Bounds on Li₂H₂⁶⁺ (triangle with a tail, R = 1.25 bohr) carried over from other molecules

Two electrons move in the continuum around fixed nuclei: Li(1), Li(2) and H(1) form an equilateral triangle of side R, and H(2) is a distance R beyond H(1), on the line from the triangle's centre, where R = 1.25. In atomic units Ĥ = h₁ + h₂ + 1/r₁₂, with h = −∇²/2 − 3/r_Li(1) − 3/r_Li(2) − 1/r_H(1) − 1/r_H(2). Energies omit the nuclear repulsion, 1/1.25 + 2·3/1.25 + 9/1.25 + 2·3/2.4148 ≈ 15.285. The point group is C2v, with Li(1) at (0, 0.63, −0.43), Li(2) at (0, −0.63, −0.43), H(1) at (0, 0, 0.66) and H(2) at (0, 0, 1.91). How well do certified results for other charges and sizes bound the energy E of its lowest singlet and triplet, with no new integral?

Bounds are rounded outwards (lower ones down, upper ones up), with L/κ and its weighted sum rounded down and the cost of missing charge up. Percentages come from the printed numbers.

Let another molecule have the certified lower bound L, and fit on some of these centres when enlarged κ times. Scaling gives κT − ΣZ/r + 1/r₁₂ ≥ L/κ with its charges Z, where T is the kinetic energy. Averaging over equivalent placings shares those charges out. From a library of solved molecules of comparable charge and size, a linear program picks some, with weights w that use no more repulsion than Ĥ has (Σw ≤ 1), and leave a share t = 1 − Σwκ ≥ 0 of T. If charges totalling z are missing once w is rounded down, they and tT are bounded like a hydrogenic atom, which costs z²/t for singlets and 5z²/(8t) for triplets. Then E is at least Σ wL/κ less that cost. Each row names a molecule, its charges and the centres that it is put on, and κ is the first two centres' distance here over that in the molecule (rounded up if irrational).

singlets of diatomics | L | κ | Z at Li(1) | Z at H(1) | Z at H(2) | L/κ | w
Li₂⁴⁺ (3, 3) on Li(1), Li(2) | −11.539 | 1.25/2 = 0.625 | 3 | 0 | 0 | −18.463 | 0.146
Li₂⁴⁺ (3, 3) on Li(1), H(2) | −10.670 | 2.414815/3 ≈ 0.80494 | 1.5 | 0 | 3 | −13.256 | 0.333
B₂⁸⁺ (5, 5) on Li(1), Li(2) | −34.558 | 1.25/1 = 1.25 | 5 | 0 | 0 | −27.647 | 0.312
B₂⁸⁺ (5, 5) on Li(1), H(1) | −34.558 | 1.25/1 = 1.25 | 2.5 | 5 | 0 | −27.647 | 0.2
weighted sum |  | 0.99929502 | 2.9975 | 1 | 0.999 | −21.2652 | 0.991

With z = 2·0.0025 + 0.001 and t = 0.00070498, E ≥ −21.2652 − 0.0511 = −21.3163.

singlets of up to three centres | L | κ | Z at Li(1) | Z at H(1) | Z at H(2) | L/κ | w
Be₂⁶⁺ (4, 4) on Li(1), Li(2) | −23.854 | 1.25/1 = 1.25 | 4 | 0 | 0 | −19.084 | 0.08
C₂¹⁰⁺ (6, 6) on Li(1), Li(2) | −50.861 | 1.25/0.8 = 1.5625 | 6 | 0 | 0 | −32.552 | 0.085
C₂¹⁰⁺ (6, 6) on Li(1), H(2) | −44.857 | 2.414815/1.25 ≈ 1.93186 | 3 | 0 | 6 | −23.220 | 0.166
He₂H³⁺ (2, 2, 1) on Li(1), Li(2), H(1) | −6.062 | 1.25/2.5 = 0.5 | 2 | 1 | 0 | −12.124 | 0.335
Li₂He⁶⁺ (3, 3, 2) on Li(1), Li(2), H(1) | −15.419 | 1.25/1.5 = 5/6 | 3 | 2 | 0 | −18.503 | 0.332
weighted sum |  | 149650189/150000000 | 2.994 | 0.999 | 0.996 | −18.3527 | 0.998

With z = 2·0.006 + 0.001 + 0.004 and t = 349811/150000000, E ≥ −18.3527 − 0.1240 = −18.4767.

singlets of up to four centres | L | κ | Z at Li(1) | Z at H(1) | Z at H(2) | L/κ | w
C₂¹⁰⁺ (6, 6) on Li(1), Li(2) | −50.861 | 1.25/0.8 = 1.5625 | 6 | 0 | 0 | −32.552 | 0.2
He₂H³⁺ (2, 2, 1) on Li(1), Li(2), H(1) | −6.062 | 1.25/2.5 = 0.5 | 2 | 1 | 0 | −12.124 | 1/12
Be₂Li⁹⁺ (4, 4, 3) on Li(1), Li(2), H(1) | −26.987 | 1.25/1.25 = 1 | 4 | 3 | 0 | −26.987 | 0.1
He₂H₂⁴⁺ (2, 2, 1, 1) on Li(1), Li(2), H(1), H(2) | −8.546 | 1.25/1.5 = 5/6 | 2 | 1 | 1 | −10.256 | 0.425
LiHe₂H⁶⁺ (2, 2, 1, 3) on Li(1), Li(2), H(1), H(2) | −12.857 | 1.25/1.25 = 1 | 2 | 1 | 3 | −12.857 | 0.19
weighted sum |  | 599/600 | 899/300 | 599/600 | 0.995 | −17.0211 | 599/600

With z = 2·1/300 + 1/600 + 0.005 and t = 1/600, E ≥ −17.0211 − 0.1067 = −17.1278. From above, the library's best singlet trial function for this shape, that of He₂H₂⁴⁺ (2, 2, 1, 1) on Li(1), Li(2), H(1), H(2), with κ = 5/6, has T ≤ 3.377, 1/r₁₂ ≤ 0.865 and Σ1/r ≥ 2.597 at Li(1)/Li(2), 1.635 at H(1) and 0.760 at H(2), so E ≤ 3.377/(5/6)² + (0.865 − 6·2.597 − 1.635 − 0.760)/(5/6) ≤ −15.671.

triplets of diatomics | L | κ | Z at Li(1) | Z at H(1) | Z at H(2) | L/κ | w
Li₂⁴⁺ (3, 3) on Li(1), H(2) | −10.670 | 2.414815/3 ≈ 0.80494 | 1.5 | 0 | 3 | −13.256 | 0.105
Be₂⁶⁺ (4, 4) on Li(1), H(2) | −18.805 | 2.414815/2.5 ≈ 0.96593 | 2 | 0 | 4 | −19.469 | 0.17
B₂⁸⁺ (5, 5) on Li(1), Li(2) | −34.001 | 1.25/1 = 1.25 | 5 | 0 | 0 | −27.201 | 0.4
B₂⁸⁺ (5, 5) on Li(1), H(1) | −34.001 | 1.25/1 = 1.25 | 2.5 | 5 | 0 | −27.201 | 0.2
weighted sum |  | 0.9987268 | 2.9975 | 1 | 0.995 | −21.0223 | 0.875

With z = 2·0.0025 + 0.005 and t = 0.0012732, E ≥ −21.0223 − 0.0491 = −21.0714.

triplets of up to three centres | L | κ | Z at Li(1) | Z at H(1) | Z at H(2) | L/κ | w
BeLi⁵⁺ (4, 3) on Li(1), H(2) | −14.909 | 2.414815/2.5 ≈ 0.96593 | 2 | 0 | 3 | −15.435 | 0.223
Be₂⁶⁺ (4, 4) on Li(1), Li(2) | −22.842 | 1.25/1 = 1.25 | 4 | 0 | 0 | −18.274 | 0.22
C₂¹⁰⁺ (6, 6) on Li(1), H(2) | −43.352 | 2.414815/1.5 ≈ 1.60988 | 3 | 0 | 6 | −26.929 | 0.05
NB¹⁰⁺ (7, 5) on Li(1), H(2) | −45.865 | 2.414815/1.25 ≈ 1.93186 | 3.5 | 0 | 5 | −23.742 | 0.005
Li₂He⁶⁺ (3, 3, 2) on Li(1), Li(2), H(1) | −15.049 | 1.25/1.5 = 5/6 | 3 | 2 | 0 | −18.059 | 0.5
weighted sum |  | 299166707/300000000 | 2.9935 | 1 | 0.994 | −17.9570 | 0.998

With z = 2·0.0065 + 0.006 and t = 833293/300000000, E ≥ −17.9570 − 0.0813 = −18.0383.

triplets of up to four centres | L | κ | Z at Li(1) | Z at H(1) | Z at H(2) | L/κ | w
B₂⁸⁺ (5, 5) on Li(1), Li(2) | −34.001 | 1.25/1 = 1.25 | 5 | 0 | 0 | −27.201 | 1/6
C₂¹⁰⁺ (6, 6) on Li(1), Li(2) | −49.728 | 1.25/0.8 = 1.5625 | 6 | 0 | 0 | −31.826 | 1/15
Be₂Li⁹⁺ (4, 4, 3) on Li(1), Li(2), H(1) | −26.541 | 1.25/1.25 = 1 | 4 | 3 | 0 | −26.541 | 7/60
He₂H₂⁴⁺ (2, 2, 1, 1) on Li(1), Li(2), H(1), H(2) | −7.895 | 1.25/1.5 = 5/6 | 2 | 1 | 1 | −9.474 | 0.475
LiHe₂H⁶⁺ (2, 2, 1, 3) on Li(1), Li(2), H(1), H(2) | −12.758 | 1.25/1.25 = 1 | 2 | 1 | 3 | −12.758 | 0.175
weighted sum |  | 1 | 3 | 1 | 1 | −16.4845 | 1

No charge is missing, so E ≥ −16.4845. From above, the library's best triplet trial function for this shape, that of He₂H₂⁴⁺ (2, 2, 1, 1) on Li(1), Li(2), H(1), H(2), with κ = 5/6, has T ≤ 4.612, 1/r₁₂ ≤ 0.633 and Σ1/r ≥ 2.740 at Li(1)/Li(2), 1.454 at H(1) and 0.724 at H(2), so E ≤ 4.612/(5/6)² + (0.633 − 6·2.740 − 1.454 − 0.724)/(5/6) ≤ −14.940.

Solving this system directly shows the losses. In brackets is each bound's distance from the direct upper bound, relative to the ionization energy (the ion's ground energy, from a separate trial function, less this level's upper bound: −8.661 + 16.065 = 7.404 for ¹A₁, −8.661 + 15.330 = 6.669 for ³B₂):

spin | direct enclosure | direct, without electron repulsion | carried lower bounds | carried upper bound
singlet | [−16.0659051, −16.0658824] | −17.326 (17%) | −21.3163 (71%), −18.4767 (33%), −17.1278 (14%) | −15.671 (5.3%)
triplet | [−15.3301069, −15.3300925] | −16.155 (12%) | −21.0714 (86%), −18.0383 (41%), −16.4845 (17%) | −14.940 (5.8%)